Proving the ground-state spin of a ligand-centred triangle of ions of spin 3/2, 1/2 and 1/2, with an extra electron as the hopping varies

The cluster has seven orbitals and 10 electrons, with model parameters in eV:
- ion A: orbitals d₁, d₂ and d₃ at ε = −5; U = 3, J = 0.5
- ions B and C: orbital d₁ at ε = −1; U = 3
- ligand L: orbitals x and y at ε = −6; U = 4, J = 1.2
Each atom has Σ εᵢnᵢ + U Σ nᵢ↑nᵢ↓, plus Kanamori's (U − 5J/2)nᵢnⱼ − 2J Sᵢ·Sⱼ + J(c†ᵢ↑c†ᵢ↓cⱼ↓cⱼ↑ + h.c.) for each pair of its orbitals. The hopping −t Σσ (c†ᵢσ cⱼσ + h.c.) has t = 0.8 for A(d₁)–L(x); t = −0.4 for B(d₁)–L(x) and C(d₁)–L(x); t = 0.69 for B(d₁)–L(y); t = −0.69 for C(d₁)–L(y).

Let H(λ) be this Hamiltonian with every hopping multiplied by λ. E(S) is the finite model's lowest energy with 10 electrons and total spin S. Which spin is lowest at each point of 1 ≤ λ ≤ 2?

Lower bounds are rounded down, intervals where the spin is proved are rounded inwards, and those that contain a crossing outwards. Percentages come from the printed intervals.

Values on a grid prove nothing in between, but each E is a minimum of functions linear in λ, and so is concave. It therefore lies above the chord through any two lower bounds, between their points, and below the straight line ⟨H(λ)⟩ of any one trial state, whose slope is that state's hopping energy per unit λ. The lower bounds below come from verified Cholesky factorizations (the numbers of multiplets are 196 for S = 0 and 35 for S = 2; 0.2 s in all), and the lines from the lowest state at each point, rounded upwards.

λ | E(0) ≥ | line above E(0) | E(2) ≥ | line above E(2) | other spins ≥
1 | −23.2436 | −21.8584 − 1.3851λ | −23.2898 | −21.941 − 1.3487λ | −23.2343
1.3 | −23.7058 | −21.512 − 1.6874λ | −23.7212 | −21.7505 − 1.5158λ | −23.6773
1.38 | −23.8436 | −21.4158 − 1.7592λ | −23.8439 | −21.705 − 1.5498λ | −23.8078
1.5 | −24.0609 | −21.2717 − 1.8593λ | −24.0326 | −21.6408 − 1.5944λ | −24.0156
2 | −25.0770 | −20.7158 − 2.1805λ | −24.8650 | −21.4208 − 1.722λ | −25.0042

The lines above E(0) from λ = 1.5 and 2 meet at λ ≈ 1.7307, at a height of −24.4896. The nearest rival chord, under the other spins, is at −24.4717 there and clears both ends too, so S = 0 on that whole interval. Between λ = 1.3 and 1.38, the chord under E(0) minus the line −21.7505 − 1.5158λ above E(2) goes from 0.01524 to −0.001296, which gives S = 2 from 1.3 up to 1.373. Between λ = 1.5 and 1.38, the chord under E(2) minus the line −21.2717 − 1.8593λ above E(0) goes from 0.02805 to −0.006366, which gives S = 0 from 1.5 down to 1.403. The points were chosen one at a time, each near the middle of a long stretch that was still open. Using every interval's chords and the lines from its two ends, they decide this much:

point added | proved | share of the range left open
1 and 2 | S = 2 on (1, 1.09); S = 0 on (1.83, 2) | 74%
1.5 | S = 2 on (1, 1.16); S = 0 on (1.43, 2) | 27%
1.3 | S = 2 on (1, 1.358); S = 0 on (1.408, 2) | 5.0%
1.38 | S = 2 on (1, 1.3804); S = 0 on (1.3822, 2) | 0.18%

The quintet and the singlet cross somewhere in 1.3804 ≤ λ ≤ 1.3822. At λ = 1.38 their lines' slopes are −1.5498 and −1.7592, so raising λ favours the singlet.